A moment hierarchy for spins 3/2 on a ring of 8 linked triangles

All 24 sites have spin s = 3/2. H = Σ J Sᵢ·Sⱼ over 32 bonds:
J = 2 on 1–24, 3–4, 6–7, 9–10, 12–13, 15–16, 18–19, 21–22
J = 1 on 1–2, 1–3, 2–3, 4–5, 4–6, 5–6, 7–8, 7–9, 8–9, 10–11, 10–12, 11–12, 13–14, 13–15, 14–15, 16–17, 16–18, 17–18, 19–20, 19–21, 20–21, 22–23, 22–24, 23–24
It has 2.8×10¹⁴ states and 16 site symmetries. Enclose its ground-state energy E₀.

Bounds are rounded outwards (lower ones down, upper ones up). Gaps and percentages come from the printed bounds.

Luttinger–Tisza. As a matrix, J + diag(μ) ⪰ 0 for μ = 3 on {1,3,4,6,7,9,10,12,13,15,16,18,19,21,22,24} and 1 on {2,5,8,11,14,17,20,23}. Then H + ½Σ μSᵢ² is a sum of squares, and E₀ ≥ −½Σ μ s(s+1) = −½(16×3×3.75 + 8×1×3.75) ≥ −105.000. With s² instead, unentangled states have ⟨H⟩ ≥ −63.000.

Or split H into solvable pieces and their symmetry images, and add up the minima. S(A) sums the spins on the sites A:
  0.5 S(1,2,3)² ≥ 0.5×(1/2)×(3/2) = 0.375 [8 images]
  2 S₁·S₂₄ ≥ −2×(3/2)×(3/2 + 1) = −7.5; likewise S₃·S₄, S₆·S₇, S₉·S₁₀, S₁₂·S₁₃, S₁₅·S₁₆, S₁₈·S₁₉ and S₂₁·S₂₂
Subtract the squares' s(s+1) terms, 12×3.75 = 45. So E₀ ≥ 8×0.375 − 8×7.5 − 45 = −102. Luttinger–Tisza's optimum would make 0.5 S(1,2,3)² ≈ 0.00, below its minimum.

Matrix-product states of spin 0 keeping 10, 30, 100 and 300 multiplets (28 s) certify E₀ ≤ −83.423, −83.849, −83.896 and −83.901. From below, minimize ⟨H⟩ over moments that obey ⟨O†O⟩ ≥ 0 for O in a growing span of operators, and two commutator conditions that any ground state meets. Quadratics are Sᵢ·Sⱼ, Sᵢ×Sⱼ and the symmetric traceless tensors SᵢᵃSⱼᵇ (also with i = j). Gaps are relative to the best trial energy, −83.901:
  the identity and the 24 spins, which is Luttinger–Tisza with the best μ (24 moments, <0.1 s): E₀ ≥ −105.000, gap 25%
  + quadratics on the 32 bonds (203 moments, 0.2 s): E₀ ≥ −86.633, gap 3.3%
  + quadratics on 64 pairs within distance 2 (499 moments, 0.6 s): E₀ ≥ −85.610, gap 2.0%
  + quadratics on all 276 pairs (2532 moments, 28 s): E₀ ≥ −85.366, gap 1.7%
  + ⟨[H, Sᵢ·Sⱼ×Sₖ]⟩ = 0 (2532 moments, 27 s): E₀ ≥ −85.341, gap 1.7%
  + ⟨[O†, [H, O]]⟩ ≥ 0 (2532 moments, 66 s): E₀ ≥ −85.209, gap 1.6%
  + Sᵢ(Sⱼ·Sₖ) and Sᵢ·Sⱼ×Sₖ on connected sites (3764 moments, 85 s): E₀ ≥ −84.528, gap 0.75%
So −3.5220 ≤ E₀/24 ≤ −3.4958. Entanglement gains at least −63 + 83.901 = 20.901, and the enclosure's width, 0.627, is 3.0% of that.

The quadratics gain 19.634 in reaching −85.366. That bound falls to −86.177 (4% of the gain lost) without Sᵢ·Sⱼ, falls to −98.240 (66% of the gain lost) without Sᵢ×Sⱼ and falls to −85.376 (under 1% of the gain lost) without the tensors.

Uncertified mean ⟨Sᵢ·Sⱼ⟩ in the last relaxation (trial state in brackets), for 136 of the 276 pairs:
  distance 1: −1.93 (−1.97) on 16 pairs like 1–2, −0.28 (−0.02) on 8 pairs like 1–3, −3.22 (−3.27) on 8 pairs like 1–24
  distance 2: 0.29 (0.13) on 16 pairs like 1–4, 1.40 (1.41) on 16 pairs like 1–23
  distance 3: 0.30 (0.67) on 16 pairs like 1–5, −0.33 (−0.52) on 8 pairs like 1–6
  distance 4: 0.32 (0.50) on 16 pairs like 1–7
  distance 5: 0.04 (−0.46) on 16 pairs like 1–8
  distance 6: 0.26 (−0.07) on 16 pairs like 1–10
The pieces' gap of 22% arises as the trial state's unrounded correlations give 0.5 S(1,2,3)² ≈ 1.7 against 0.375 and 2 S₁·S₂₄ ≈ −6.54 against −7.5.

With ⟨H⟩ at most the trial energy, quadratics and commutators certify that in any ground state ⟨Sᵢ·Sⱼ⟩, averaged over the 8 pairs like 1–3, is in [−1.38, 0.53], which leaves its sign open. Likewise S(S+1) ≤ 22, so the total spin is at most 4.